Laser alignment of 3-chlorotoluene at 2 GW/cm²

Treat 3-chlorotoluene (SMILES Cc1cccc(Cl)c1) as a rigid rotor with polarizabilities 18.88, 15.51 and 8.89 Å³ along its principal axes of inertia a, b and c (B3LYP/def2-SVPD), in a linearly polarized, nonresonant laser. With no angular momentum about the polarization, a state is a function of the polarization's direction n = (x, y, z) in that frame. In GHz, with L = −i n×∇ on the unit sphere, rounded rotational constants, a coupling of 0.3163 per Å³·GW/cm² and an isotropic shift dropped,

H = 3.31 L_x² + 1.18 L_y² + 0.874 L_z² − 6.32x² − 4.19y².

Ignoring nuclear spin, bound the ground level E, the distance δ to the lowest level that is odd under n → −n, and the alignment ⟨x²⟩. All claims are about this model, not about experiment.

Bounds, including derived ones, are rounded outwards (lower ones down, upper ones up). Percentages come from the printed numbers.

Write X = x², Y = y² and Z = z², so that X + Y + Z = 1. Since ‖(iL_x − w·yz)ψ‖² ≥ 0, L_x² ≥ w(Z − Y) − w²YZ for any real w, and cyclically for the other axes. The choices w = (−0.39, 1.45, −1.06) give

3.31 L_x² ≥ −1.2909(Z − Y) − 0.503451YZ,
1.18 L_y² ≥ 1.711(X − Z) − 2.48095ZX,
0.874 L_z² ≥ −0.92644(Y − X) − 0.9820264XY,

so H ≥ U ≈ −3.6826X − 3.8255Y − 3.0019Z − 0.5035YZ − 2.481ZX − 0.982XY. A quadratic on a triangle is lowest at a corner, or at a stationary point of an edge or of the inside. The corners give −3.6826, −3.8255 and −3.0019, and the stationary points −4.0092 at (0.637, 0, 0.363), −4.0048 at (0.427, 0.573, 0) and −4.0158 at (0.533, 0.258, 0.209). Hence E ≥ −4.016, where the potential alone gives −6.32.

The table shows what each square is worth, with the other w's optimized again. If the w's add to zero, U is the local energy of the exponential of a quadratic form, as in Barta's method. Slack is the distance to the best upper bound below, −3.8267490, relative to the zero-point energy 2.49.

choice | bound | slack
all three free | −4.016 | 7.6%
sum zero: (−0.39, 1.45, −1.06) | −4.016 | 7.6%
without 3.31 L_x² | −4.305 | 19%
without 1.18 L_y² | −4.583 | 30%
without 0.874 L_z² | −4.361 | 21%

Here the third free parameter gains almost nothing over Barta's form.

From above, a constant has energy −10.51/3, so E ≤ −3.503, too high by 13% of the zero-point energy. To converge, keep the spherical harmonics of one parity up to degree J (Ritz's upper bound), and among the rest replace the potential by −6.32. That lowers H and leaves only degree J + 2 coupled, while higher degrees lie above 0.874(J + 4)(J + 5) − 6.32.

J (even, odd) | E | odd level | δ | time
0, 1 | [−3.99, −3.50] | [−2.74, −2.57] | [0.76, 1.42] | 10 ms
2, 3 | [−3.8272, −3.8235] | [−2.70312, −2.70255] | [1.1203, 1.1247] | 10 ms
4, 5 | [−3.8267545, −3.8267490] | [−2.70306646, −2.70306599] | [1.12368, 1.12369] | 10 ms

This passes the three squares at J = 0. Without the laser δ would be 2.054, so it is now 0.55 of that. E is concave in the coefficient 6.32 of −x², with slope −⟨x²⟩. It is at least −3.79899 at 6.26 and −3.85466 at 6.38, and at most −3.82674 midway. So (−3.79899 + 3.82674)/0.06 ≤ ⟨x²⟩ ≤ (−3.82674 + 3.85466)/0.06, and the a axis of 3-chlorotoluene has 0.4625 ≤ ⟨x²⟩ ≤ 0.4654. The last Ritz state has means (0.464, 0.29, 0.246) for (X, Y, Z), uncertified.

Gaps and ratios use the printed bounds unless stated. Intermediate decimals and uncertified values are each rounded from full precision.